⁶⁶Ni in the p3/2–f5/2–p1/2–g9/2 shell model with a contact force, spin 5

⁶⁶Ni is modelled as ten neutrons outside an inert ⁵⁶Ni core, in the finite basis of the orbits 1p3/2, 0f5/2, 1p1/2 and 0g9/2 at ε = 0, 0.8, 1.1 and 3.5 MeV. They interact only through the contact force −C b³ δ(r₁ − r₂), for oscillator orbitals of length b, with C = 80 MeV. Bound E, the lowest of the 5,287 levels with spin I = 5 and either parity.

Bounds are rounded outwards (lower ones down, upper ones up). Gaps come from the printed numbers, and each set of other percentages is rounded to sum to 100%, counting any unlisted rest.

Some diagonal elements of the interaction V, in MeV:
p3/2–p3/2, J = 0, 2: −2.88, −0.58
p3/2–f5/2, J = 1…4: 0, −0.19, 0, −0.63
p3/2–p1/2, J = 1, 2: 0, −1.15
f5/2–f5/2, J = 0, 2, 4: −2.92, −0.67, −0.28
f5/2–p1/2, J = 2, 3: −0.66, 0
p1/2–p1/2, J = 0: −1.44
Between J = 0 pairs in p3/2, f5/2, p1/2, g9/2, V ≈ [−2.88, −1.34, −2.04, −1.61; −1.34, −2.92, −0.95, −3.14; −2.04, −0.95, −1.44, −1.14; −1.61, −3.14, −1.14, −3.83].

Average over all determinants of (p3/2)⁴ (f5/2)⁶. Pair counts times means of the unrounded V are 6·(−0.9603) for p3/2–p3/2, 24·(−0.2738) for p3/2–f5/2 and 15·(−0.5837) for f5/2–f5/2. With Σε = 4.8, this centroid, taken without regard to spin, is −16.29.

H is the sum over 45 pairs of V + (ε₁ + ε₂)/9, whose lowest eigenvalues are at least −7.857 (J = 0⁺), −2.436 (J = 0⁺), −2.387 (J = 2⁺), −1.050 (J = 2⁺) and −0.887 (J = 4⁺). So E ≥ 45·(−7.857) ≥ −353.57. By Yang's bound one pair state holds at most 10·14/(2·22) = 35/11 pairs, so filling the multiplets gives E ≥ (35/11)·(−7.857) + (35/11)·(−2.436) + (175/11)·(−2.387) + (175/11)·(−1.050) + (75/11)·(−0.887) ≥ −93.48.

Minimizing ⟨H⟩ over two-body density matrices that obey necessary conditions gives a lower bound. Coupled to good angular momentum, the matrix has 65 entries, with ⟨I²⟩ = 30 (which fixes the spin only on average). D, Q and G require ⟨O†O⟩ ≥ 0 for O = aa, a†a† and a†a, and T1 and T2 require ⟨O†O + OO†⟩ ≥ 0 for a†a†a† and a†a†a, in blocks labelled by the rank and parity of O. Where a row's optimum clearly violates a block not yet imposed, one is named.
conditions | blocks, largest size | E ≥ | gap | violated eigenvalue | time
D | 13, 6 | −226.61 | 6352% | G(1⁺): −7.1 | 20 ms
DQ | 26, 6 | −212.46 | 5917% | G(1⁺): −4.0 | 50 ms
DG | 29, 9 | −26.38 | 210% | Q(0⁺): −0.17 | 70 ms
DQG | 42, 9 | −26.36 | 209% | T2(1/2⁻): −0.076 | 90 ms
+T1 | 63, 16 | −26.34 | 208% | T2(5/2⁺): −0.047 | 0.2 s
+T2 | 88, 50 | −25.36 | 178% | – | 1 s
From above, diagonalization in the better parity sector (15,881 states, 2 s) gives −19.55. So −25.36 ≤ E ≤ −19.55 MeV, with the lower bound from the +T2 row, whose own certificate isn't printed. Gaps to that upper bound are shares of 3.26 MeV, the trial state's gain below the centroid.

In the trial state, the DQG certificate's squares make up its gap of 6.81 MeV (G 94%, D 6%, Q under 1%). Of its 16 G blocks, these matter most. Listed, from unrounded values, are the lowest eigenvalue at the DQ optimum, the MeV lost if the block is dropped, its squares' value in the trial state, and the main transitions in its leading square.
block | eigenvalue | loss | value | transitions
(1⁺) | −4.00 | 10 | 1.13 | 30% f5/2→f5/2, 24% p3/2→p3/2, 20% g9/2→g9/2
(3⁺) | −4.00 | 2.0 | 1.48 | 86% g9/2→g9/2, 9% p3/2→p3/2
(2⁻) | −2.47 | 0.78 | 0.55 | 78% g9/2→f5/2, 22% f5/2→g9/2
(3⁻) | −1.87 | 0.25 | 0.60 | 55% g9/2→p3/2, 28% g9/2→f5/2, 9% p3/2→g9/2
(4⁻) | −1.87 | 0.22 | 0.49 | 50% g9/2→f5/2, 26% g9/2→p1/2, 10% f5/2→g9/2
(5⁻) | −1.87 | 0.16 | 0.42 | 52% g9/2→f5/2, 16% g9/2→p1/2, 13% g9/2→p3/2
(5⁺) | −2.05 | 0.040 | 0.76 | 100% g9/2→g9/2
(2⁺) | −4.00 | 0.036 | 0.92 | 51% p1/2→p3/2, 29% p3/2→p1/2, 9% f5/2→p1/2

The orbits' occupations (uncertified), and the number of pairs in the fullest J = 0 state:
optimum | p3/2 | f5/2 | p1/2 | g9/2 | pairs
DQ | 2.00 | 3.00 | 1.00 | 4.00 | 27.15
DQG | 3.15 | 3.54 | 1.37 | 1.94 | 2.51
+T1 | 3.16 | 3.55 | 1.36 | 1.94 | 2.52
+T2 | 3.19 | 3.60 | 1.38 | 1.83 | 2.36
diagonalization | 3.24 | 3.53 | 1.20 | 2.04 | 1.71

With ⟨H⟩ ≤ −19.55 added, the last rung proves that the lowest state has, on average, 0.80 to 4.00 nucleons in p3/2, 1.04 to 5.82 in f5/2, 0.00 to 2.00 in p1/2 and 0.22 to 4.81 in g9/2. So f5/2 holds at least 0.18 fewer than the 6 of simple filling.